A waveguide of width 4 with two bulges

x | 0 | 4 | 6 | 8 | 11 | 13 | 19 | 21 | 24 | 30
ceiling | 4 | 1 | 4 | 6 | 4 | 5 | 7 | 7 | 5 | 5
floor | 0 | −1 | 0 | 1 | 2 | 1 | 1 | 1 | 2 | 1

Two hard walls run straight between these heights, and level beyond them. Bound the eigenvalues λₙ of −∇² below the continuum.

Bounds are rounded outwards (lower ones down, upper ones up), and all levels with the potential V are rounded down. Gaps and percentages come from the printed numbers.

The continuum's edge is π²/16 = 0.6168503. A cross-section of width w costs at least V = π²/w², so the lowest level of −f″ + Vf is a lower bound. Trial states f(x) times the local transverse ground state instead see W = V + (π²(a² + ab + b²)/3 + (a − b)²/4)/w², where a and b are the floor's and ceiling's slopes. So every level of −f″ + Wf is an upper bound (Born–Huang).

x | w | a, b | Ww²
0 to 4 | 4 to 2 | −1/4, −3/4 | 61π²/48 + 1/16 = 12.61
4 to 6 | 2 to 4 | 1/2, 3/2 | 25π²/12 + 1/4 = 20.81
6 to 8 | 4 to 5 | 1/2, 1 | 19π²/12 + 1/16 = 15.69
8 to 11 | 5 to 2 | 1/3, −2/3 | 10π²/9 + 1/4 = 11.22
11 to 13 | 2 to 4 | −1/2, 1/2 | 13π²/12 + 1/4 = 10.94
13 to 19 | 4 to 6 | 0, 1/3 | 28π²/27 + 1/36 = 10.26
19 to 21 | 6 | 0, 0 | π² = 9.870
21 to 24 | 6 to 3 | 1/3, −2/3 | 10π²/9 + 1/4 = 11.22
24 to 30 | 3 to 4 | −1/6, 0 | 109π²/108 + 1/144 = 9.968

At the energy edge − κ², the solution that decays on the left starts with f′/f = κ. By Sturm, a level lies lower exactly if f has a node or ends with f′/f < −κ. In unit steps, integrate with each step's least V at κ = 0.5, and with its largest W at κ = 0.42. The integration carries unrounded values.

to x | w there | least V | f′/f | largest W | f′/f
1 | 7/2 | 0.617 | 0.500 | 1.029 | 0.676
2 | 3 | 0.806 | 0.615 | 1.401 | 0.930
3 | 5/2 | 1.097 | 0.805 | 2.017 | 1.226
4 | 2 | 1.579 | 1.064 | 3.151 | 1.629
5 | 3 | 1.097 | 0.889 | 5.203 | 2.174
6 | 4 | 0.617 | 0.615 | 2.312 | 1.409
7 | 9/2 | 0.487 | 0.459 | 0.981 | 0.850
8 | 5 | 0.395 | 0.335 | 0.775 | 0.652
9 | 4 | 0.395 | 0.272 | 0.701 | 0.557
10 | 3 | 0.617 | 0.402 | 1.246 | 0.831
11 | 2 | 1.097 | 0.750 | 2.804 | 1.496
12 | 3 | 1.097 | 0.834 | 2.736 | 1.514
13 | 4 | 0.617 | 0.602 | 1.216 | 0.964
14 | 13/3 | 0.526 | 0.479 | 0.641 | 0.605
15 | 14/3 | 0.453 | 0.384 | 0.547 | 0.447
16 | 5 | 0.395 | 0.298 | 0.471 | 0.331
17 | 16/3 | 0.347 | 0.214 | 0.411 | 0.225
18 | 17/3 | 0.307 | 0.126 | 0.361 | 0.117
19 | 6 | 0.274 | 0.027 | 0.320 | −0.008
20 | 6 | 0.274 | −0.067 | 0.274 | −0.186
21 | 6 | 0.274 | −0.175 | 0.274 | −0.452
22 | 5 | 0.274 | −0.330 | 0.449 | −0.806
23 | 4 | 0.395 | −0.450 | 0.701 | −2.204
24 | 3 | 0.617 | −0.374 | 1.246 | node
25 | 19/6 | 0.984 | 0.205 | 1.108 | –
26 | 10/3 | 0.888 | 0.554 | 0.994 | –
27 | 7/2 | 0.806 | 0.632 | 0.897 | –
28 | 11/3 | 0.734 | 0.614 | 0.814 | –
29 | 23/6 | 0.672 | 0.572 | 0.741 | –
30 | 4 | 0.617 | 0.525 | 0.678 | –

The first ends above −0.5 with no node, so no level is below 0.3668. The second has a node, so λ₁ ≤ 0.4405. These and finer steps give these levels, where with V only the first is a bound:

step | levels with V | with W
1 | 0.3713, 0.5822 | 0.4340
1/4 | 0.3864 | 0.4127
1/32 | 0.3914 | 0.4073

Cutting off a lead 1.5 widths down with a Robin wall of coefficient κ leaves a tail that costs at least its threshold minus κ². So λₙ is at least the smaller of that and the cut region's n-th level, which finite elements bound by Lehmann–Goerisch. The same functions, with tails that decay at the rate κ, give upper bounds. Binding is the edge minus the upper bound.

n | κ | lower | upper | binding/edge | gap/binding
1 | 0.4612 | 0.404025 | 0.404026 | 34.5% | 0.00047%

Neumann cuts at x = 0 and 30 leave level 2 at or above 0.6528, so exactly one level lies below the edge. Of the binding energy of λ₁, in steps of 1/32, V gives 106%, and W gives 98%.